A moment bootstrap for the t–J model on the Lieb ladder at n = 9/10

Spin-½ electrons move on an infinite one-dimensional lattice with sites A, B, C, D and E in each cell, and the operators c are projected so that no site is doubly occupied. Each cell's bonds, with the far end's cell offset in brackets, are of two types:
  α: A–C, B–D, C–A(1), D–B(1)
  β: A–E, B–E
Coordination numbers are 3 for A and B, and 2 for C, D and E.

  H = Σ_bonds [−t T_ij + J(S_i·S_j − (1/4) n_i n_j)],

with T_ij = Σ_σ (c†_iσ c_jσ + h.c.), n_i = n_i↑ + n_i↓ and S_i the spin at i. Here t = 1 and J = 0.3. There are n = 9/10 electrons per site, or 9/2 per cell, and e is the ground-state energy per site. Which families of operators raise the lower bound on e most?

Bounds on e are rounded outwards (lower ones down, upper ones up). Gaps and percentages come from the rounded bounds.

For any operators O_a, the matrix ⟨O_a† O_b⟩ is positive semidefinite. The expectation values (moments) of a ground state averaged over the symmetries of H obey this. So the least energy of all symmetric moments that do, and that have the given density, is a lower bound, which a sum of squares certifies. Sites are named by position, so B1 is site B of cell 1. The equations of motion
  [c↑(A1), H] = −[c↑(C0) + c↑(C1) + c↑(E1)] − 0.075 [n(C0) + n(C1) + n(E1)] c↑(A1) + 0.15([S(C0) + S(C1) + S(E1)]·σ c(A1))↑ + 0.5 n(A1) [c↑(C0) + c↑(C1) + c↑(E1)] − (S(A1)·σ [c(C0) + c(C1) + c(E1)])↑,
  [c↑(C0), H] = −[c↑(A0) + c↑(A1)] − 0.075 [n(A0) + n(A1)] c↑(C0) + 0.15([S(A0) + S(A1)]·σ c(C0))↑ + 0.5 n(C0) [c↑(A0) + c↑(A1)] − (S(C0)·σ [c(A0) + c(A1)])↑,
  [c↑(E0), H] = −[c↑(A0) + c↑(B0)] − 0.075 [n(A0) + n(B0)] c↑(E0) + 0.15([S(A0) + S(B0)]·σ c(E0))↑ + 0.5 n(E0) [c↑(A0) + c↑(B0)] − (S(E0)·σ [c(A0) + c(B0)])↑
suggest which O to try, with σ the Pauli matrices.

Positive density matrices on single bonds, kept throughout, give e ≥ −0.5305. At that optimum the amplitudes g = ⟨c†_i↑ c_j↑⟩ around site A have Σg² = 3 × 0.051² ≈ 0.008, within Pauli's limit ⟨n↑⟩(1 − ⟨n↑⟩) = 0.441 × 0.559 ≈ 0.247. Operators are taken from windows: those of radius 0 to 6, counted in bonds, around the sites A0 C0 hold 2, 5, 9, 15, 20, 25 and 30 sites. Taking as O every c_i and c†_i in the largest window gains nothing at this precision. That optimum has Σg² = 3 × 0.051² ≈ 0.008. The site is empty, spin up or spin down with probabilities 0.117, 0.4415 and 0.4415, and Cauchy–Schwarz limits Σg² to 0.117 × 0.4415 ≈ 0.052.

Upper bounds come from trial states. Uncorrelated sites, filled at random, have energy about −0.0729. A Fermi sea with one fixed spin direction on each site in a doubled cell (a net spin of 0.15 per site, densities that differ by up to 0.52 on equivalent sites) gives e ≤ −0.3008. Matrix-product states of bond dimension 16, 40 and 100 give e ≤ −0.3910, −0.3958 and −0.3979. A gap is the distance from a lower bound to −0.3979, relative to the energy −0.0729 + 0.3979 = 0.3250 gained over the uncorrelated sites.

Each round now tries every remaining family and keeps the best. One-site operators fill the window of radius 3, and the others that of radius 2, which has 8 bonds. Here a pair i, j is a bond; a triple i, j, k is any three connected sites; l is two bonds from i; ñ_i = n_i − 2/3. Adjoints and all spin components are included. The 5-site ρ is the density matrix of the sites A0 B0 C0 D0 E0. A ground state also has ⟨[H, O]⟩ = 0, which is tried for number-conserving O of low degree whose equation needs no new moments. Trials above a size limit were skipped. Each entry is the rise of the rounded lower bound, in percent of the distance 0.1326 from −0.5305 to the upper bound, and 0 stands for anything under 0.05.
family | new moments at first | round 1 | round 2 | round 3 | round 4 | round 5 | round 6
{n_i, S_i, c†_i c_j} | 178 | 7.4 | 0.2 | 0.9 | 0.2 | 0.4 | kept
c_i c_j | 32 | 0 | 0 | 0.1 | 0 | 0 | 0
ñ_i c_j | 165 | 0 | 2.6 | 2.7 | kept | kept | kept
S_i c_j | 213 | 65.7 | kept | kept | kept | kept | kept
S_i S_j | 44 | 56.9 | 0 | 0 | 0 | 0 | 1.9
ñ_i ñ_j | 20 | 0 | 0 | 0 | 0 | 0 | 0
c†_i c_j c_k | 1028 | 0 | not tried | not tried | not tried | not tried | not tried
ñ_i ñ_j c_k | 443 | 0 | 2.0 | 2.3 | not tried | not tried | not tried
c_i c_l | 49 | 0 | 0 | 0.9 | 0.1 | 0.1 | 0
S_i c_l | 289 | 0 | 6.7 | kept | kept | kept | kept
5-site ρ | 319 | 41.9 | 3.1 | 0.8 | 0.4 | kept | kept
⟨[H, O]⟩ = 0 | 0 | no equations | no equations | 0.1 | 0 | 0.1 | 0.2
Once S_i c_j is in, the gain from S_i c_l grows from 0% to 6.7%. Once S_i c_j is in, the gain from ñ_i c_j grows from 0% to 2.6%. Most of what S_i S_j offered in round 1 is also supplied by S_i c_j. Most of what 5-site ρ offered in round 1 is also supplied by S_i c_j.

In the ladder each row adds to those above it. The last columns are some uncertified means at one optimum. Sums and limits use their unrounded values.
added | moments | largest matrix | seconds for this solve alone | lower bound | gap | T_ij on α | S_i·S_j on α | S_i·S_j on β | Σg² | its Cauchy–Schwarz limit
bonds only | 9 | 2 | <0.1 | −0.5305 | 41% | 0.204 | −0.596 | −0.596 | 0.008 | 0.052
c_i | 62 | 30 | <0.1 | −0.5305 | 41% | 0.204 | −0.596 | −0.596 | 0.008 | 0.052
S_i c_j | 275 | 46 | 0.1 | −0.4434 | 14% | 0.203 | −0.354 | −0.354 | 0.008 | 0.052
S_i c_l | 732 | 64 | 0.4 | −0.4345 | 11% | 0.203 | −0.330 | −0.333 | 0.008 | 0.053
ñ_i c_j | 1051 | 80 | 0.8 | −0.4309 | 10% | 0.204 | −0.316 | −0.325 | 0.008 | 0.053
5-site ρ | 1304 | 80 | 2 | −0.4304 | 10% | 0.204 | −0.318 | −0.317 | 0.008 | 0.053
{n_i, S_i, c†_i c_j} | 1431 | 80 | 2 | −0.4299 | 9.8% | 0.202 | −0.320 | −0.319 | 0.008 | 0.053
S_i S_j | 1519 | 80 | 2 | −0.4274 | 9.1% | 0.200 | −0.322 | −0.312 | 0.008 | 0.053
A spin with three neighbours has Σ_j S_i·S_j ≥ −1.25. In the row 'c_i', site A holds a spin with probability 0.883, which allows −1.104, yet the sum is −1.787. The later rows respect this to 0.01 at that site.

From the bound −0.4274 after round 6, leaving out S_i c_j costs 0.0042; S_i c_l costs 0.0039; c_i costs 0.0030; {n_i, S_i, c†_i c_j} costs 0.0030; S_i S_j costs 0.0025; ñ_i c_j costs 0.0012; 5-site ρ costs 0.0009.

The gap 0.0295 of the best bound splits among the terms of H by the difference of their uncertified means:
term | coefficient per site | mean in the bound | in the best trial state | part of the gap
T_ij on α bonds | −0.8 | 0.2003 | 0.1931 | 0.0058
S_i·S_j on α bonds | 0.24 | −0.3224 | −0.2888 | 0.0081
n_i n_j on α bonds | −0.06 | 0.7935 | 0.7900 | 0.0002
T_ij on β bonds | −0.4 | 0.2022 | 0.1716 | 0.0122
S_i·S_j on β bonds | 0.12 | −0.3121 | −0.2831 | 0.0035
n_i n_j on β bonds | −0.03 | 0.7926 | 0.8036 | −0.0003

Result: −0.4274 ≤ e ≤ −0.3979, a gap of 9.1%. The best mean-field energy found, −0.3008, is too high by 0.0971 to 0.1266.